The best order of 7 unequal ions in a linear harmonic trap

7 classical particles move on the x axis: 4 of kind A (charge q = 3, trap energy 0.5x²), 1 of kind B (charge q = 4, trap energy 0.5x²), 1 of kind C (charge q = 6, trap energy 0.5x²) and 1 of kind D (charge q = 9, trap energy 0.5x²). A pair at distance r adds qq′/r. Find the order in the ground state, and enclose its energy E₀.

Bounds, including the cost of other orders, are rounded outwards (lower ones down, upper ones up), and the closest rival's energy down and its slack up. Percentages come from the printed bounds.

Clusters first. Write each trap energy as kx²/2. The k total 7, so Lagrange's identity bounds the trap energy below by Σ_pairs kk′r²/14, and each pair can be minimized alone.
pair | number | energy | best r | minimum
AA | 6 | (1/14)r² + 9/r | 3.979 | 3.3928
AB | 4 | (1/14)r² + 12/r | 4.38 | 4.1100
AC | 4 | (1/14)r² + 18/r | 5.013 | 5.3857
AD | 4 | (1/14)r² + 27/r | 5.739 | 7.0572
BC | 1 | (1/14)r² + 24/r | 5.518 | 6.5243
BD | 1 | (1/14)r² + 36/r | 6.316 | 8.5492
CD | 1 | (1/14)r² + 54/r | 7.23 | 11.2027
So E₀ ≥ 112.84. The sum of a triple's three such pair energies has the minimum (certified as below) AAA 11.356 (×4), AAB 12.796 (×6), AAC 15.353 (×6), AAD 18.701 (×6), BAC 17.149 (×4), BAD 20.806 (×4), CAD 24.578 (×4), CBD 27.872 (×1). Each pair lies in 5 triples, and dividing the total by 5 gives E₀ ≥ 120.90. The 35 clusters of 4, divided by 10, give 127.07. The 21 clusters of 5, divided by 10, give 132.17.

In a fixed order each pair energy is convex in x′ − x, so it lies above its tangent at trial positions, a constant force qq′/r². The particles then decouple. With G the net force on one from the others, minimizing kx²/2 − Gx gives E ≥ E_trial − Σ (kx − G)²/(2k) for that whole order. Take CBAAAAD at −5.83, −3.17, −1.45, −0.01, 1.42, 2.97, 6.07. For each later particle, a row gives the distance, the pair energy and the force on that particle.
C₁ | 2.66, 9.02256, 3.392 | 4.38, 4.10959, 0.938 | 5.82, 3.09278, 0.531 | 7.25, 2.48276, 0.342 | 8.8, 2.04545, 0.232 | 11.9, 4.53782, 0.381
B₂ | 1.72, 6.97674, 4.056 | 3.16, 3.79747, 1.202 | 4.59, 2.61438, 0.57 | 6.14, 1.9544, 0.318 | 9.24, 3.8961, 0.422
A₃ | 1.44, 6.25, 4.34 | 2.87, 3.13589, 1.093 | 4.42, 2.0362, 0.461 | 7.52, 3.59043, 0.477
A₄ | 1.43, 6.29371, 4.401 | 2.98, 3.02013, 1.013 | 6.08, 4.44079, 0.73
A₅ | 1.55, 5.80645, 3.746 | 4.65, 5.80645, 1.249
A₆ | 3.1, 8.70968, 2.81
particle | G | kx | slack
C₁ | −5.816 | −5.83 | 9.80×10⁻⁵
B₂ | −3.176 | −3.17 | 1.80×10⁻⁵
A₃ | −1.377 | −1.45 | 0.00266
A₄ | −0.071 | −0.01 | 0.00186
A₅ | 1.411 | 1.42 | 4.05×10⁻⁵
A₆ | 2.96 | 2.97 | 5.00×10⁻⁵
D₇ | 6.069 | 6.07 | 5.00×10⁻⁷
The rows' pair energies sum to 25.29096 + 19.23909 + 15.01252 + 13.75463 + 11.6129 + 8.70968, and the trap adds 46.91130. The minimum for CBAAAAD is therefore in [140.5263, 140.5311].

trial for CBAAAAD | lower | upper | gap/E₀
equal spacing 2 from −6, matched to the equilibrium | 87 | 148 | 43%
equilibrium rounded to 0.1 | 139.99 | 140.57 | 0.41%
equilibrium rounded to 0.01 | 140.5263 | 140.5311 | 0.0034%
equilibrium rounded to 0.001 | 140.530720 | 140.530747 | 1.9×10⁻⁵%
Measured from the final upper bound, the cluster bounds leave 20%, 14%, 9.6% and 5.9%.

The closest rival, CAAAABD, taken at −5.64, −3.12, −1.59, −0.17, 1.26, 3, 6.26, has the unbalanced forces 0.026, −0.021, −0.047, 0.021, 0.053, −0.018, −0.013, so it can't go below its energy less its slack, 140.735 − 0.004 = 140.731. Certifying all 105 orders (up to reflection) at their equilibria, in interval arithmetic, took 0.2 s. The table has the lowest 14 and the highest two.
rank | order | spacings | E, at least
1 | CBAAAAD | 2.66, 1.72, 1.43, 1.43, 1.55, 3.10 | 140.530744
2 | CAAAABD | 2.51, 1.53, 1.42, 1.43, 1.74, 3.26 | 140.734
3 | CABAAAD | 2.51, 1.67, 1.59, 1.43, 1.55, 3.10 | 141.431
4 | CAAABAD | 2.51, 1.53, 1.43, 1.59, 1.69, 3.10 | 141.529
5 | CAABAAD | 2.51, 1.53, 1.57, 1.58, 1.55, 3.10 | 141.74
6 | BCAAAAD | 2.39, 2.03, 1.44, 1.43, 1.55, 3.10 | 144.25
7 | BAAAACD | 2.02, 1.50, 1.41, 1.43, 2.03, 3.54 | 145.43
8 | ACAAABD | 2.06, 2.02, 1.44, 1.43, 1.73, 3.25 | 146.37
9 | BACAAAD | 2.00, 1.87, 1.86, 1.44, 1.54, 3.10 | 147.01
10 | ACAABAD | 2.06, 2.02, 1.44, 1.59, 1.69, 3.10 | 147.20
11 | ACBAAAD | 2.05, 2.18, 1.59, 1.43, 1.54, 3.10 | 147.22
12 | ABAAACD | 1.84, 1.68, 1.42, 1.43, 2.03, 3.54 | 147.41
13 | ACABAAD | 2.05, 2.02, 1.58, 1.57, 1.54, 3.09 | 147.46
14 | BAAACAD | 2.01, 1.50, 1.42, 1.84, 1.94, 3.11 | 147.57
104 | AABCDAA | 1.67, 1.57, 1.96, 2.67, 2.08, 1.66 | 168.79
105 | AABDCAA | 1.66, 1.58, 2.27, 2.63, 1.79, 1.66 | 169.78
The first equilibrium's energy is at most 140.530745. So 140.530744 ≤ E₀ ≤ 140.530745, and the ground state is CBAAAAD. Any inequivalent order costs at least 0.20 more, about 0.14% of E₀.